Two-sided bounds on the π detachment energies of boratabenzene

Boratabenzene, C₅H₆B⁻, is the planar ring BH–CH–CH–CH–CH–CH, numbered 1 to 6 in that order. The ring atoms lie on a circle in the yz plane, with z pointing from its centre to B1 and numbers increasing from +z towards +y, and outside bonds are radial. Its bonds, and their symmetric copies, are B1–C2 = 1.52, C2–C3 = 1.40, C3–C4 = 1.41, B–H = 1.19 and C–H = 1.09 Å. Ĥ is the Coulomb Hamiltonian of 6 π electrons (36 more are frozen) in 6 orbitals: π₁² π₂² π₃² of Hartree–Fock (RHF) in cc-pVDZ, and the 3 virtual π combinations closest to the STO-3G space. Its rounded integrals define a finite-basis problem, not the continuum one. Energies are in eV, with totals counted from E(RHF) = −217.524 Eh. The Fock levels are π₁ −7.35 (28% on C4), π₂ −3.58 (26% each on C3 and C5), π₃ −1.81 (32% on C4), π₄ 12.42 (26% each on C2 and C6), π₅ 13.09 (41% on B1) and π₆ 18.56 (29% on B1). Percentages are uncertified weights of orbitals on atoms and, below, of vectors in excitations i → a of the RHF determinant (only the largest are listed).

ψ is the lowest of 95 ¹A₁ states (in C₂v). Bound the vertical detachment energies I₁ ≤ I₂ ≤ …, counted within each symmetry, to ²B₁ and ²A₂ states of C₅H₆B in the same orbitals, with trial spaces of up to n + 1 holes and n particles (1h, 2h1p, …) and sharp floors under higher levels. Bounds are rounded outwards. Widths are taken from the printed bounds; other table entries, intermediate steps and diagnostics use unrounded values.

As exceptions, the intervals for I + ε and comparisons between bounds come from the printed numbers. In the tables, the Ritz value θ₁ is an upper bound, and so is rounded up.

A converged Temple bound fixes ψ's energy at −1.4507. Counted from there, Ritz values θ_j are upper bounds on I_j. Let W be the Gram matrix of their residuals, with W₁₁ = σ₁². Let β_m be level m + 1, rounded down after an untimed diagonalization and proved by a Cholesky factorization, so that I_(m+1) ≥ β_m. If θ_m < β_m, the eigenvalues of the m×m matrix θ_j δ_jk − W_jk/√((β_m − θ_j)(β_m − θ_k)) are lower bounds on I₁ to I_m (Lehmann; Temple for m = 1).

²B₁ has 108 states, beginning with 90% π₃ hole, 68% π₁ hole, 59% π₃² → π₅ and 39% π₂ π₃ → π₄, and β₁ = 5.88, β₂ = 9.18 and β₃ = 10.65. The bare π₃ hole has θ = 1.815 + 1.451, and 29% of its variance is from 2h1p terms; its largest part is 15% π₂² π₃ → π₄². At 2h1p, θ₁ = 2.635, θ₂ = 7.058, W₁₁ = 21.37, W₂₂ = 21.66 and |W₁₂| = 0.5116. Temple gives I₁ ≥ 2.635 − 21.37/(5.88 − 2.635) ≈ −3.96. For m = 2 the diagonal is 2.635 − 21.37/6.545 = −0.63 and 7.058 − 21.66/2.122 = −3.15, and the coupling 0.5116/√(6.545×2.122) = 0.137, so I₁ ≥ −3.16 and I₂ ≥ −0.63.
space | size | ms | θ₁ | σ₁ | I₁ ≥ (m = 1) | I₁ ≥ (m = 2) | I₁ ≥ (m = 3) | I₂ without β₁
1h | 2 | 0.6 | 3.27 | 5.40 | −7.88 | −83.71 | – | [−1.66, 8.81]
2h1p | 16 | 0.5 | 2.64 | 4.62 | −3.96 | −3.16 | −40.72 | [0.00, 7.06]
3h2p | 54 | 0.8 | 1.73 | 1.53 | 1.16 | 1.40 | −5.94 | [4.94, 6.00]
4h3p | 92 | 1 | 1.671 | 0.865 | 1.492 | 1.570 | 1.585 | [5.72, 5.91]
5h4p | 106 | 1 | 1.6539 | 0.107 | 1.6511 | 1.6523 | 1.6525 | [5.8837, 5.8842]
At 4h3p, m = 3 is 2.1 times as tight as Temple. At 3h2p, m = 3 is 13 times looser than Temple.

²A₂ has 102 states, beginning with 86% π₂ hole, 57% π₃² → π₄, 51% π₂² → π₄ and 67% π₂ π₃ → π₅, and β₁ = 9.09, β₂ = 10.19 and β₃ = 11.66. The bare π₂ hole has θ = 3.581 + 1.451, and 33% of its variance is from 2h1p terms; its largest part is 13% π₁ π₃ → π₄. At 2h1p, Temple gives I₁ ≥ 4.190 − 4.402²/(9.09 − 4.190) ≈ 0.23.
space | size | ms | θ₁ | σ₁ | I₁ ≥ (m = 1) | I₁ ≥ (m = 2) | I₁ ≥ (m = 3)
1h | 1 | 0.4 | 5.04 | 5.34 | −2.00 | – | –
2h1p | 14 | 0.4 | 4.20 | 4.40 | 0.23 | – | –
3h2p | 51 | 0.6 | 3.37 | 1.60 | 2.91 | −2.40 | 0.59
4h3p | 88 | 0.9 | 3.298 | 0.785 | 3.191 | 3.205 | 3.222
5h4p | 101 | 1 | 3.2837 | 0.00825 | 3.2835 | 3.2835 | 3.2835
At 4h3p, m = 3 is 1.4 times as tight as Temple. At 3h2p, m = 2 is 13 times looser than Temple.

The best bounds, including those from β, compare with Koopmans' theorem (ε is the Fock level, as rounded) as follows, for the distinct tabulated levels enclosed to within 2 eV:
state | largest part | I | width/I | Koopmans' −ε | I + ε
1 ²B₁ | 90% π₃ hole | [1.6525, 1.6539] | 0.085% | 1.81 | [−0.1575, −0.1561]
1 ²A₂ | 86% π₂ hole | [3.2835, 3.2837] | 0.0061% | 3.58 | [−0.2965, −0.2963]
2 ²B₁ | 68% π₁ hole | [5.8837, 5.8842] | 0.0085% | 7.35 | [−1.4663, −1.4658]